Two coupled potential curves

(a) A particle on the line with two internal states has H = −d²/dx² + [[V₁, C], [C, V₂]] (ħ²/2m = 1), with V₁ = 4x², V₂ = x² − 2x + 2 and C = x/2. Enclose its lowest energy E₀.
(b) As in (a), with C = 2x.

Bounds are rounded outwards (lower ones down, upper ones up). Gaps and percentages come from the rounded numbers as printed.

(a) Each channel obeys −d²/dx² ≥ W′ − W² with a W of its own. So with Uᵢ = Vᵢ + Wᵢ′ − Wᵢ², H ≥ E if U₁ > E and (U₁ − E)(U₂ − E) ≥ C² everywhere.

Take W₁ = W₂ = x/2, and E = 1/3. Then
  U₁ − E = 15x²/4 + 1/6
  U₂ − E = 3x²/4 − 2x + 13/6
  (U₁ − E)(U₂ − E) − C² = 45x⁴/16 − 15x³/2 + 8x² − x/3 + 13/36 = (45/16)x²(x − 4/3)² + 3(x − 1/18)² + 19/54
so E₀ ≥ 1/3 > 0.333.

Take W₁ = 7x/4 and W₂ = x − 1, and E = 17/10. Then
  U₁ − E = 15x²/16 + 1/20
  U₂ − E = 3/10
  (U₁ − E)(U₂ − E) − C² = x²/32 + 3/200
so E₀ ≥ 17/10 = 1.7.

Upper bound. Put exp(−a(x − bᵢ)²/2) in channel i, with overlap exp(−a(b₁ − b₂)²/4). For a = 3/2, b₁ = 0 and b₂ = 1, the channels' energies are 3/4 + 4/3 = 25/12 and 3/4 + 1/3 + 1 = 25/12, and their coupling is e^(−3/8)/4. So E₀ ≤ 25/12 − √(e^(−3/4)/16) < 1.912.

So 1.700 ≤ E₀ ≤ 1.912, a gap of 11% of the height above the lower adiabatic curve's minimum (1.86). Numerically (uncertified) E₀ ≈ 1.8550. On the same scale the lower bounds 0.333 and 1.700 miss it by 82% and 8.3%, and the upper by 3.1%.

(b) Take W₁ = W₂ = 2x/3 − 1/3, and E = 1/3. Then
  U₁ − E = 32x²/9 + 4x/9 + 2/9 = (2/9)(x + 1)² + 10x²/3
  U₂ − E = 5x²/9 − 14x/9 + 20/9
  (U₁ − E)(U₂ − E) − C² = 160x⁴/81 − 428x³/81 + 10x²/3 + 52x/81 + 40/81 = (160/81)(x² − 107x/80 − 1/8)² + (1/5400)(x − 50)² + 22x²/75
so E₀ ≥ 1/3 > 0.33.

Take W₁ = 3x/4 and W₂ = x − 1, and E = 2/3. Then
  U₁ − E = 55x²/16 + 1/12
  U₂ − E = 4/3
  (U₁ − E)(U₂ − E) − C² = 7x²/12 + 1/9
so E₀ ≥ 2/3 > 0.66.

For a = 5/4, b₁ = 3/4 and b₂ = 5/4, the channels' energies are 5/8 + 8/5 + 9/4 = 179/40 and 5/8 + 2/5 + 17/16 = 167/80, and their coupling is 2e^(−5/64). So E₀ ≤ 105/32 − √((191/160)² + 4e^(−5/32)) < 1.08.

So 0.66 ≤ E₀ ≤ 1.08, a gap of 40% of the height above the lower adiabatic curve's minimum (1.06). Numerically (uncertified) E₀ ≈ 1.056. On the same scale the lower bounds 0.33 and 0.66 miss it by 68% and 37%, and the upper by 2.3%.